First stop band of a dielectric stack of three layers

An infinite stack of period 1 has thicknesses d = 0.6, 0.1 and 0.3 and permittivities ε = 3, 4 and 12. Let ν be the period over the vacuum wavelength, and λ = (2πν)². At normal incidence −(p u′)′ = λ w u, with p = 1 and w = ε. Bound the edges ν₁ and ν₂ of the first gap.

Bounds are rounded outwards (lower ones down, upper ones up). Percentages come from the printed numbers, and those after “at least” are rounded down.

The edges are the two lowest antiperiodic eigenvalues λⱼ = 1/xⱼ, and by Hadamard's theorem the period's transfer matrix has (2 + tr T)/4 = Π(1 − λxⱼ). A layer with r = d/p, m = wd and φ² = λrm multiplies (u, pu′) by [[cos φ, r sin φ/φ], [−λm sin φ/φ, cos φ]]. The running product T is a power series with exact rational coefficients, shown here cut short and rounded:

through layer | r | m | T₁₁ | T₁₂ | T₂₁ | T₂₂
1 | 0.6 | 1.8 | 1 − 0.54λ + 0.0486λ² | 0.6 − 0.108λ | −1.8λ + 0.324λ² | 1 − 0.54λ + 0.0486λ²
2 | 0.1 | 0.4 | 1 − 0.74λ + 0.093067λ² | 0.7 − 0.17467λ | −2.2λ + 0.57867λ² | 1 − 0.8λ + 0.10427λ²
3 | 0.3 | 3.6 | 1 − 1.94λ + 0.83367λ² | 1 − 0.84667λ | −5.8λ + 5.0787λ² | 1 − 3.86λ + 1.6673λ²

The full, unrounded product has
(2 + tr T)/4 ≈ 1 − 1.45 λ + 0.6252333 λ² − 0.1078896 λ³ + 0.009982489 λ⁴ − 0.0005750562 λ⁵ + …

The xⱼ are the Green's operator's eigenvalues, all positive, and Newton's identities give its traces sₙ = Σ xⱼⁿ:
s₁ = Σr Σm/4 = 1×5.8/4 = 1.45
s₂ ≈ 1.45 s₁ − 0.6252333 × 2 ≈ 0.8520334
s₃ ≈ 1.45 s₂ − 0.6252333 s₁ + 0.1078896 × 3 ≈ 0.6525289
s₄ ≈ 1.45 s₃ − 0.6252333 s₂ + 0.1078896 s₁ − 0.009982489 × 4 ≈ 0.5299572
s₅ ≈ 1.45 s₄ − 0.6252333 s₃ + 0.1078896 s₂ − 0.009982489 s₁ + 0.0005750562 × 5 ≈ 0.4407814

Since x₁ ≤ s₁, ν₁ ≥ 0.132 (Lyapunov, Krein). The ratio sₙ/sₙ₋₁ bounds x₁ from below, being a weighted mean of the xⱼ. Likewise the roots of (s₃ − xs₂)(s₅ − xs₄) = (s₄ − xs₃)² are Ritz values, and bound x₁ and x₂ from below. From these s₂ to s₅, x² − 1.15539x + 0.262862 ≈ 0, so x₁ ≥ 0.84390 and x₂ ≥ 0.311. Each leaves less of s₅ for the other: x₁⁵ + x₂⁵ ≤ s₅, with x₂ ≤ x₁, gives x₁ ≤ 0.84776 and x₂ ≤ 0.419. The exact traces confirm all four. Without rounding, in terms of ν = 1/(2π√x), and ending at other traces, against a true gap of about 0.09373 (uncertified, from the roots of 2 + tr T):

last trace | ν₁ | ν₂ | share of the gap proved
1 | ≥ 0.132 | ≥ 0.186 | none
2 | [0.165, 0.208] | ≥ 0.196 | none
3 | [0.170, 0.182] | ≥ 0.207 | 26.7%
4 | [0.1723, 0.1755] | [0.221, 0.423] | 48.5%
5 | [0.17285, 0.17325] | [0.246, 0.286] | 77.6%
6 | [0.172958, 0.172990] | [0.2615, 0.2696] | 94.4%
7 | [0.1729674, 0.1729697] | [0.2657, 0.2672] | 98.9%
8 | [0.1729680, 0.1729683] | [0.26652, 0.26678] | 99.8%
9 | [0.1729681, 0.1729682] | [0.266667, 0.266712] | 99.97%

Nine traces take 19 ms and forbid 0.1729682 < ν < 0.266667, a band 43% as wide as its central frequency. By their upper bounds, the two edges supply at least 58% and 24% of s₁, and 93% and 6.9% of s₃. The travel time is Σ√(rm) ≈ 1.04 + 0.200 + 1.04, so Bragg's condition gives ν ≈ 0.219, inside the gap.